FH⁸⁺ at a bond length of 0.35: a two-sided bound from Temple's inequality, with a James–Coolidge function

Electrons 1 and 2 move around two fixed nuclei on the z axis: A, of charge 9, at z = −0.175, and B, of charge 1, at z = 0.175. Electron 1's distances from them are a₁ and b₁, electron 2's are a₂ and b₂, u is the distance between the electrons, and ∇ acts on the coordinates of both. E is the ground-state energy. In atomic units, without the constant Coulomb energy between A and B,
  H = −∇²/2 + V, with V = −9/a₁ − 9/a₂ − 1/b₁ − 1/b₂ + 1/u.
The task is to bound E from both sides, without a basis set. Proved bounds are rounded outwards at each step, starting from unrounded values, and the window comes from the printed bounds.

Use the prolate spheroidal coordinates λ₁ = (a₁ + b₁)/0.35 and μ₁ = (a₁ − b₁)/0.35, let p₁ = λ₁² − μ₁², and likewise for electron 2, so that V = 1/u − 400λ₁/(7p₁) − 400λ₂/(7p₂) + 320μ₁/(7p₁) + 320μ₂/(7p₂). The ground state is unique and positive, so it is a function of λ₁, μ₁, λ₂, μ₂ and u that is symmetric in 1 and 2. With Δ = ∇²,
  |∇λ₁|² = 1600(λ₁² − 1)/(49p₁), |∇μ₁|² = 1600(1 − μ₁²)/(49p₁), |∇u|² = 2, Δλ₁ = 3200λ₁/(49p₁), Δμ₁ = −3200μ₁/(49p₁), Δu = 4/u,
  ∇λ₁·∇u = (λ₁(p₁ − λ₂² − μ₂² + 1600u²/49) + 2λ₂μ₁μ₂)/(2up₁),
  ∇μ₁·∇u = −(μ₁(−p₁ − λ₂² − μ₂² + 1600u²/49) + 2λ₁λ₂μ₂)/(2up₁),
and likewise with 1 and 2 exchanged. The other products of gradients are 0.

Let E₁ be the next level among states of this form. On these states (H − E)(H − E₁) ≥ 0, as no level lies between. For a trial state with mean ⟨H⟩ < E₁ and variance σ² = ⟨H²⟩ − ⟨H⟩², that gives
  ⟨H⟩ − σ²/(E₁ − ⟨H⟩) ≤ E ≤ ⟨H⟩ (Temple's inequality).
E₁ may be replaced by a proved lower bound that is still above ⟨H⟩, but not by a variational estimate, which is too high. So first bound E₁ from below.

Leaving out the repulsion can only lower each level, and leaves sums of two orbital energies. The two orbitals have opposite angular momenta about the axis, and a larger angular momentum costs more. The lowest such state of this form is 1σ², and every other is at least as high as 1σ2σ or 1π².

To bound the orbital energies from below, let T = (k² − ∇²)/2 for one electron, and let −U be its attraction to the nuclei. By the Birman–Schwinger principle, it has as many levels below −k²/2 as kT⁻¹U has eigenvalues above k. For one nucleus of charge Z, that operator's eigenvalues are Z/n, and its eigenfunctions are the Sturmians of shell n, which are hydrogen-like orbitals that all have the exponent k. Keep the shells n ≤ N on each nucleus, and raise its other eigenvalues to Z/(N + 1). The result is the constant 10/(N + 1) plus an operator of finite rank, whose eigenvalues come from the Sturmians' overlaps, such as (1 + kR) exp(−kR) for two 1s Sturmians a distance R apart. Solving for k, separately for each parity in x and y, gives these lower bounds:
  orbital | N = 1 | N = 2 | N = 3
  1σ | −45.26 | −44.06 | −43.72
  2σ | −14.56 | −13.34 | −13.20
  1π | −12.51 | −12.07 | −12.00
Those for N = 3 were verified in interval arithmetic. They give −56.92 for 1σ2σ and −24.00 for 1π², which proves E₁ ≥ −56.92.

Now take ψ = P exp(−S), with P a polynomial and S = α(λ₁ + λ₂) + β(μ₁ + μ₂). Then
  Hψ = (WP + ∇S·∇P − ΔP/2) exp(−S), with W = V + ΔS/2 − |∇S|²/2.
If every term of P has a factor 1 + u/2 or u², the pole 1/u cancels. The variance is the mean square of Hψ/ψ − ⟨H⟩, the deviation of the local energy. The tables of regions show where that is large, but do not steer the search. Each round screens the unused terms in a fixed list of 46, with rough integrals and exponents. It shortlists the three that look best and, at random, up to three that look poorer, optimizes these more accurately, and keeps whichever gives the least σ². From round 4 on, it also keeps the runner-up, not counting near-ties, if that cuts σ² by a further 12% or so. For each state that is kept, P is optimized again after S is rounded. These rounds are only computed, and the last state is then treated rigorously.

Start with S = 1.6(λ₁ + λ₂) + 1.55(μ₁ + μ₂) and P = 1 + u/2.
Then ⟨H⟩ ≈ −81.19 and σ² ≈ 5.3. Temple's correction is about 5.3/24 ≈ 0.22.

Round 1. Of five regions, which may overlap, these have the largest shares of the variance:
  region | probability | share of σ² | mean deviation there
  u < 0.2 | 38% | 43% | −0.6
  an electron within 0.05 of a nucleus | 12% | 22% | −0.1
  μ₁μ₂ > 0.4 | 48% | 45% | 0.2
With the parameters that minimize σ² for each shortlisted term:
  term | its coefficient | ⟨H⟩ | σ²
  u²(λ₁μ₁ + λ₂μ₂) | 0.14 | −81.20 | 3.85
  u²(μ₁ + μ₂) | 0.28 | −81.21 | 3.30
  μ₁μ₂(1 + u/2) | 0.029 | −81.20 | 5.12
  u⁴(μ₁ + μ₂) | 0.48 | −81.20 | 4.87
  u² | −0.38 | −81.19 | 3.50
Keep u²(μ₁ + μ₂). Rounded, S = 1.59(λ₁ + λ₂) + 1.55(μ₁ + μ₂) and P = 1 + u/2 + 0.3u²(μ₁ + μ₂).
Then ⟨H⟩ ≈ −81.21 and σ² ≈ 3.3. Temple's correction is about 3.3/24 ≈ 0.14.

Round 2. Of five regions, which may overlap, these have the largest shares of the variance:
  region | probability | share of σ² | mean deviation there
  u < 0.2 | 39% | 39% | 0.3
  an electron within 0.05 of a nucleus | 12% | 39% | −0.6
  μ₁μ₂ > 0.4 | 48% | 38% | 0.4
With the parameters that minimize σ² for each shortlisted term:
  term | its coefficient | ⟨H⟩ | σ²
  u²(λ₁ + λ₂) | −0.023 | −81.20 | 3.25
  u² | −0.18 | −81.20 | 3.15
  u²(λ₁μ₂² + λ₂μ₁²) | 0.084 | −81.21 | 2.77
  (1 + u/2)(λ₁μ₂² + λ₂μ₁²) | 0.022 | −81.23 | 1.71
  (1 + u/2)(λ₁²μ₂ + λ₂²μ₁) | −0.0096 | −81.22 | 2.40
  (1 + u/2)(λ₁²μ₁ + λ₂²μ₂) | −0.0036 | −81.20 | 3.26
Keep (1 + u/2)(λ₁μ₂² + λ₂μ₁²). Rounded, S = 1.6(λ₁ + λ₂) + 1.5(μ₁ + μ₂) and P = (1 + u/2)(1 + 0.02(λ₁μ₂² + λ₂μ₁²)) + 0.3u²(μ₁ + μ₂).
Then ⟨H⟩ ≈ −81.23 and σ² ≈ 1.7. Temple's correction is about 1.7/24 ≈ 0.071.

Round 3. Of five regions, which may overlap, these have the largest shares of the variance:
  region | probability | share of σ² | mean deviation there
  u < 0.2 | 38% | 43% | 0.1
  an electron within 0.05 of a nucleus | 12% | 26% | −0.4
  μ₁μ₂ > 0.4 | 48% | 37% | 0.1
With the parameters that minimize σ² for each shortlisted term:
  term | its coefficient | ⟨H⟩ | σ²
  (1 + u/2)(λ₁³ + λ₂³) | 0.0026 | −81.23 | 1.45
  u²(λ₁μ₁μ₂ + λ₂μ₁μ₂) | 0.040 | −81.23 | 1.64
  (1 + u/2)(μ₁³ + μ₂³) | no gain (meaning under about 1%)
  u²(λ₁μ₂ + λ₂μ₁) | −0.10 | −81.23 | 1.52
  (1 + u/2)(λ₁μ₁μ₂ + λ₂μ₁μ₂) | no gain
  u³(μ₁ + μ₂) | −0.34 | −81.23 | 1.54
Keep (1 + u/2)(λ₁³ + λ₂³). Rounded, S = 1.61(λ₁ + λ₂) + 1.5(μ₁ + μ₂) and P = (1 + u/2)(1 + 0.02(λ₁μ₂² + λ₂μ₁²) + 0.0024(λ₁³ + λ₂³)) + 0.36u²(μ₁ + μ₂).
Then ⟨H⟩ ≈ −81.23 and σ² ≈ 1.5. Temple's correction is about 1.5/24 ≈ 0.063.

Round 4. Of five regions, which may overlap, these have the largest shares of the variance:
  region | probability | share of σ² | mean deviation there
  u < 0.2 | 38% | 43% | 0.1
  an electron within 0.05 of a nucleus | 11% | 27% | −0.4
  μ₁μ₂ > 0.4 | 48% | 31% | 0.1
With the parameters that minimize σ² for each shortlisted term:
  term | its coefficient | ⟨H⟩ | σ²
  u² | −0.20 | −81.23 | 1.28
  u²(λ₁μ₂ + λ₂μ₁) | −0.083 | −81.23 | 1.34
  u³(λ₁ + λ₂) | −0.028 | −81.23 | 1.41
  (1 + u/2)(λ₁² + λ₂²) | 0.036 | −81.23 | 1.34
  u²(λ₁ + λ₂) | −0.034 | −81.23 | 1.36
Keep u². Rounded, S = 1.61(λ₁ + λ₂) + 1.49(μ₁ + μ₂) and P = (1 + u/2)(1 + 0.024(λ₁μ₂² + λ₂μ₁²) + 0.003(λ₁³ + λ₂³)) + 0.25u²(μ₁ + μ₂) − 0.2u².
Then ⟨H⟩ ≈ −81.23 and σ² ≈ 1.3. Temple's correction is about 1.3/24 ≈ 0.054.

Round 5. Of five regions, which may overlap, these have the largest shares of the variance:
  region | probability | share of σ² | mean deviation there
  u < 0.2 | 38% | 45% | 0.1
  an electron within 0.05 of a nucleus | 11% | 33% | −0.3
  μ₁μ₂ > 0.4 | 48% | 42% | 0.2
With the parameters that minimize σ² for each shortlisted term:
  term | its coefficient | ⟨H⟩ | σ²
  (1 + u/2)(μ₁² + μ₂²) | 0.035 | −81.23 | 1.03
  u²(μ₁³ + μ₂³) | 0.14 | −81.23 | 1.13
  (1 + u/2)(μ₁ + μ₂) | no gain
  u³(μ₁ + μ₂) | −0.33 | −81.23 | 1.15
Keep (1 + u/2)(μ₁² + μ₂²). Rounded, S = 1.6(λ₁ + λ₂) + 1.47(μ₁ + μ₂) and P = (1 + u/2)(1 + 0.01(λ₁μ₂² + λ₂μ₁²) + 0.003(λ₁³ + λ₂³) + 0.035(μ₁² + μ₂²)) + 0.2u²(μ₁ + μ₂) − 0.34u².
Then ⟨H⟩ ≈ −81.23 and σ² ≈ 1.1. Temple's correction is about 1.1/24 ≈ 0.046.

Round 6. With the parameters that minimize σ² for each shortlisted term:
  term | its coefficient | ⟨H⟩ | σ²
  (1 + u/2)(λ₁λ₂μ₁ + λ₁λ₂μ₂) | no gain
  u³(μ₁ + μ₂) | −0.34 | −81.234 | 0.899
  u²(μ₁³ + μ₂³) | 0.12 | −81.234 | 0.924
One more, within 2% of the best, is left out of the table.
The table's best two together give σ² ≈ 0.776.
Keep u³(μ₁ + μ₂) and u²(μ₁³ + μ₂³). Rounded, S = 1.6(λ₁ + λ₂) + 1.46(μ₁ + μ₂) and P = (1 + u/2)(1 + 0.017(λ₁μ₂² + λ₂μ₁²) + 0.002(λ₁³ + λ₂³) + 0.035(μ₁² + μ₂²)) + 0.2u²(μ₁ + μ₂) − 0.4u² − 0.4u³(μ₁ + μ₂) + 0.1u²(μ₁³ + μ₂³).
Then ⟨H⟩ ≈ −81.235 and σ² ≈ 0.79. Temple's correction is about 0.79/24 ≈ 0.033.

Round 7. Of five regions, which may overlap, these have the largest shares of the variance:
  region | probability | share of σ² | mean deviation there
  u < 0.2 | 38% | 50% | 0.2
  an electron within 0.05 of a nucleus | 11% | 25% | −0.2
  μ₁μ₂ > 0.4 | 48% | 45% | 0.2
With the parameters that minimize σ² for each shortlisted term:
  term | its coefficient | ⟨H⟩ | σ²
  μ₁μ₂u³ | −0.12 | −81.235 | 0.767
  u³(μ₁³ + μ₂³) | −0.18 | −81.235 | 0.765
  u³(μ₁²μ₂ + μ₁μ₂²) | no gain
  (1 + u/2)(λ₁μ₁² + λ₂μ₂²) | −0.020 | −81.236 | 0.662
Two more, within 2% of the best, are left out of the table.
Keep (1 + u/2)(λ₁μ₁² + λ₂μ₂²). Rounded, S = 1.59(λ₁ + λ₂) + 1.46(μ₁ + μ₂) and P = (1 + u/2)(1 + 0.016(λ₁μ₂² + λ₂μ₁²) + 0.002(λ₁³ + λ₂³) + 0.052(μ₁² + μ₂²) − 0.017(λ₁μ₁² + λ₂μ₂²)) + 0.2u²(μ₁ + μ₂) − 0.4u² − 0.4u³(μ₁ + μ₂) + 0.1u²(μ₁³ + μ₂³).
Then ⟨H⟩ ≈ −81.236 and σ² ≈ 0.68. Temple's correction is about 0.68/24 ≈ 0.028.

Round 8. With the parameters that minimize σ² for each shortlisted term:
  term | its coefficient | ⟨H⟩ | σ²
  (1 + u/2)(λ₁²μ₁ + λ₂²μ₂) | no gain
  (1 + u/2)(λ₁λ₂μ₁ + λ₁λ₂μ₂) | 0.0021 | −81.236 | 0.653
  (1 + u/2)(λ₁²μ₂ + λ₂²μ₁) | −0.0052 | −81.237 | 0.615
  (1 + u/2)(μ₁³ + μ₂³) | 0.011 | −81.237 | 0.601
  u²(λ₁² + λ₂²) | −0.0076 | −81.236 | 0.651
  (1 + u/2)(λ₁μ₂ + λ₂μ₁) | −0.023 | −81.237 | 0.574
Keep (1 + u/2)(λ₁μ₂ + λ₂μ₁). Rounded, S = 1.6(λ₁ + λ₂) + 1.43(μ₁ + μ₂) and P = (1 + u/2)(1 + 0.004(λ₁μ₂² + λ₂μ₁²) + 0.002(λ₁³ + λ₂³) + 0.07(μ₁² + μ₂²) − 0.016(λ₁μ₁² + λ₂μ₂²) − 0.024(λ₁μ₂ + λ₂μ₁)) + 0.3u²(μ₁ + μ₂) − 0.3u² − 0.4u³(μ₁ + μ₂) + 0.08u²(μ₁³ + μ₂³).
Then ⟨H⟩ ≈ −81.237 and σ² ≈ 0.60. Temple's correction is about 0.60/24 ≈ 0.025.

Round 9. Of five regions, which may overlap, these have the largest shares of the variance:
  region | probability | share of σ² | mean deviation there
  u < 0.2 | 38% | 49% | 0.1
  an electron within 0.05 of a nucleus | 11% | 25% | −0.1
  μ₁μ₂ > 0.4 | 47% | 44% | within ±0.05
With the parameters that minimize σ² for each shortlisted term:
  term | its coefficient | ⟨H⟩ | σ²
  u²(μ₁²μ₂ + μ₁μ₂²) | no gain
  u²(λ₁μ₁² + λ₂μ₂²) | 0.067 | −81.238 | 0.510
  u⁴(μ₁ + μ₂) | 0.64 | −81.238 | 0.527
  u²(λ₁μ₁ + λ₂μ₂) | −0.039 | −81.237 | 0.563
One more, within 2% of the best, is left out of the table.
Keep u²(λ₁μ₁² + λ₂μ₂²). Rounded, S = 1.59(λ₁ + λ₂) + 1.43(μ₁ + μ₂) and P = (1 + u/2)(1 + 0.001(λ₁μ₂² + λ₂μ₁²) + 0.0016(λ₁³ + λ₂³) + 0.083(μ₁² + μ₂²) − 0.026(λ₁μ₁² + λ₂μ₂²) − 0.025(λ₁μ₂ + λ₂μ₁)) + 0.33u²(μ₁ + μ₂) − 0.4u² − 0.35u³(μ₁ + μ₂) + 0.1u²(μ₁³ + μ₂³) + 0.07u²(λ₁μ₁² + λ₂μ₂²).
Then ⟨H⟩ ≈ −81.237 and σ² ≈ 0.52. Temple's correction is about 0.52/24 ≈ 0.022.

Round 10. With the parameters that minimize σ² for each shortlisted term:
  term | its coefficient | ⟨H⟩ | σ²
  (1 + u/2)(λ₁²λ₂ + λ₁λ₂²) | −0.0018 | −81.238 | 0.433
  (1 + u/2)(λ₁λ₂μ₁ + λ₁λ₂μ₂) | 0.0084 | −81.239 | 0.420
  λ₁λ₂(1 + u/2) | −0.012 | −81.238 | 0.440
  u²(λ₁ + λ₂) | −0.034 | −81.238 | 0.500
Keep (1 + u/2)(λ₁λ₂μ₁ + λ₁λ₂μ₂). Rounded, S = 1.58(λ₁ + λ₂) + 1.42(μ₁ + μ₂) and P = (1 + u/2)(1 − 0.004(λ₁μ₂² + λ₂μ₁²) + 0.0015(λ₁³ + λ₂³) + 0.09(μ₁² + μ₂²) − 0.02(λ₁μ₁² + λ₂μ₂²) − 0.04(λ₁μ₂ + λ₂μ₁) + 0.009(λ₁λ₂μ₁ + λ₁λ₂μ₂)) + 0.35u²(μ₁ + μ₂) − 0.4u² − 0.4u³(μ₁ + μ₂) + 0.12u²(μ₁³ + μ₂³) + 0.08u²(λ₁μ₁² + λ₂μ₂²).
Then ⟨H⟩ ≈ −81.239 and σ² ≈ 0.43. Temple's correction is about 0.43/24 ≈ 0.018.

Round 11. Of five regions, which may overlap, these have the largest shares of the variance:
  region | probability | share of σ² | mean deviation there
  u < 0.2 | 38% | 55% | 0.1
  an electron within 0.05 of a nucleus | 11% | 30% | within ±0.05
  μ₁μ₂ > 0.4 | 47% | 51% | 0.1
With the parameters that minimize σ² for each shortlisted term:
  term | its coefficient | ⟨H⟩ | σ²
  u²(λ₁² + λ₂²) | −0.015 | −81.239 | 0.389
  λ₁λ₂u² | no gain
  (1 + u/2)(λ₁² + λ₂²) | 0.034 | −81.239 | 0.343
  u⁴(μ₁ + μ₂) | 0.68 | −81.239 | 0.366
Keep (1 + u/2)(λ₁² + λ₂²). Rounded, S = 1.64(λ₁ + λ₂) + 1.41(μ₁ + μ₂) and P = (1 + u/2)(1 − 0.0006(λ₁μ₂² + λ₂μ₁²) − 0.004(λ₁³ + λ₂³) + 0.084(μ₁² + μ₂²) − 0.013(λ₁μ₁² + λ₂μ₂²) − 0.049(λ₁μ₂ + λ₂μ₁) + 0.0084(λ₁λ₂μ₁ + λ₁λ₂μ₂) + 0.035(λ₁² + λ₂²)) + 0.4u²(μ₁ + μ₂) − 0.5u² − 0.5u³(μ₁ + μ₂) + 0.14u²(μ₁³ + μ₂³) + 0.09u²(λ₁μ₁² + λ₂μ₂²).
Then ⟨H⟩ ≈ −81.239 and σ² ≈ 0.36. Temple's correction is about 0.36/24 ≈ 0.015.
One more round still finds a gain, but only 11 rounds were planned, so stop here.

For the last state kept, Neumann's expansion of 1/u reduces the integrals to one dimension, where they were enclosed in interval arithmetic. One term of (Hψ)² has a factor 1/u², which that expansion can't treat. It is the square of a vector's component along the line between the electrons, and where they are close it was bounded by the whole vector's square, which adds a little to the variance. The result is ⟨H⟩ ≈ −81.23947 and σ² ≤ 0.360. Temple's correction is at most 0.360/24.3 ≤ 0.0149, which proves −81.2544 ≤ E ≤ −81.2394, a window of 0.015.